Barta bounds for the 1sσ level of KF²⁷⁺ at R = 0.3

An electron in ℝ³ has H = −½Δ − 19/r_A − 9/r_B in atomic units, with A and B fixed 0.3 apart. With ξ = (r_A+r_B)/0.3 and η = (r_B−r_A)/0.3, 1sσ is f(ξ)g(η), where f has no node and g has no node. We enclose its energy E without any integral.

Bounds are rounded outwards (lower ones down, upper ones up). Gaps come from the printed bounds.

The atomic ψ = exp(−19r_A) has Hψ/ψ = −361/2 − 9/r_B, which has no floor. With both cusps, exp(−19r_A − 9r_B) has Hψ/ψ = −221 − 171cos θ, where AB subtends θ at the electron, so −392 ≤ E ≤ −50.

For E = −(200/9)p², 2r_Ar_B(H−E) acts on fg as the sum of
X = −(ξ²−1)∂² − 2ξ∂ + p²(ξ²−1) − 8.4ξ and Y = −(1−η²)∂² + 2η∂ + p²(1−η²) − 3η.
X's lowest eigenvalue α and Y's lowest β grow with p and cancel at 1sσ, so α + β ≥ 0 at some p proves E ≥ −(200/9)p². By Barta's inequality they lie within the ranges of Xf/f and Yg/g for positive trial functions.

From below, take p = 3.095, t = (ξ−1)/(ξ+1) in [0,1), and f = (ξ+1)^(0.36) e^(−3.095ξ)h(t). Then Xf/f has the term (6.19×1.36 − 8.4)ξ ≥ 0.0184, and the rest is −2.5884 − 0.1296t − [t(1−t)²h″ + (1 − 13.66t + 0.28t²)h′]/h. Put h = exp(∫v dt) with v = 0.01. That makes the rest
−2.5984 + 0.0069t − 0.0026t² − 0.0001t³,
which runs from −2.5984 at t = 0 to −2.5942 at 1. Adding the ξ term's 0.0184, α ≥ −2.580.
Put g = exp(∫v dη) with v = 2.11 + 1.3η − 0.61η². Then Yg/g = 9.5790 − 3η − 9.5790η² − (1−η²)(5.7521 + 4.266η − 0.8842η² − 1.586η³ + 0.3721η⁴) + 2η(2.11 + 1.3η − 0.61η²)
= 3.8269 − 3.046η − 0.3427η² + 4.632η³ − 1.2563η⁴ − 1.586η⁵ + 0.3721η⁶,
whose turning and end values are 2.6000 at η = −1, 4.6881 at −0.44, 2.5910 at 0.69, 2.6219 at 0.91 and 2.6000 at 1. So β ≥ 2.591, α + β ≥ 0.011, and E ≥ −(200/9)(3.095)² ≥ −212.9. Here and below, coefficients are shown rounded, but each step and value uses the exact ones.

From above, take p = 3.07, and f = (ξ+1)^(0.36) e^(−3.07ξ)h(t). Then Xf/f has the term (6.14×1.36 − 8.4)ξ ≤ −0.0496, and the rest is −2.5704 − 0.1296t − [t(1−t)²h″ + (1 − 13.56t + 0.28t²)h′]/h. Put h = exp(∫v dt) with v = 0.01. That makes the rest
−2.5804 + 0.0059t − 0.0026t² − 0.0001t³,
which runs from −2.5804 at t = 0 to −2.5772 at 1. Adding the ξ term's −0.0496, α ≤ −2.626.
Put g = exp(∫v dη) with v = 2.56 + 0.34η − 0.1η². Then Yg/g = 9.4249 − 3η − 9.4249η² − (1−η²)(6.8936 + 1.5408η − 0.3964η² − 0.068η³ + 0.01η⁴) + 2η(2.56 + 0.34η − 0.1η²)
= 2.5313 + 0.5792η − 1.4549η² + 1.4088η³ − 0.4064η⁴ − 0.068η⁵ + 0.01η⁶,
whose turning and end values are −1.2400 at η = −1, 2.6098 at 0.36, 2.5987 at 0.77, 2.6001 at 0.97 and 2.6000 at 1. So β ≤ 2.610, α + β ≤ −0.016, and E ≤ −(200/9)(3.07)² ≤ −209.4.

At p = 3.095, α's floor −2.580 becomes −2.70 without the coefficient 0.01. At p = 3.095, β's floor 2.591 becomes −1.62 without the coefficient 2.11, 0.00 without the coefficient 1.3 and 1.38 without the coefficient −0.61. Without (ξ+1)^(0.36), Xf/f would fall like −2.21ξ and give no bound.

Tuning p and the polynomials in the two exponents, of the listed degrees in t and η, gives these bounds on E. It starts from a fit to the finite-difference results below. The slack is how far the floors lie under α and β at the true p.
degrees | lower | upper | gap/(−E) | slack under α, β | time
0, 0 | −699 | −101 | 284% | 0.1, 6 | 5 ms
0, 1 | −393 | −208 | 88% | 0.1, 3 | 30 ms
1, 2 | −222 | −210 | 5.7% | 0.0002, 0.3 | 80 ms
1, 3 | −212.3 | −210.6 | 0.81% | 0.0002, 0.05 | 80 ms
2, 4 | −210.95 | −210.67 | 0.13% | 1×10⁻⁶, 0.007 | 0.1 s
3, 6 | −210.730 | −210.711 | 0.0090% | <10⁻⁶, 0.0004 | 0.1 s
4, 8 | −210.7235 | −210.7140 | 0.0045% | <10⁻⁶, 0.0002 | 0.5 s

Finite differences, uncertified, give E ≈ −210.718 and α = −β ≈ −2.615. At degree 3, the best Yg/g touches its floor at −1.00 (weight 0.01), 0.70 (weight 0.58) and 1.00 (weight 0.41), the weights being the Lagrange multipliers of the search for the highest floor. As a distribution these have ⟨η⟩ = 0.81 and ⟨η²⟩ = 0.70, against the true 0.82 and 0.70.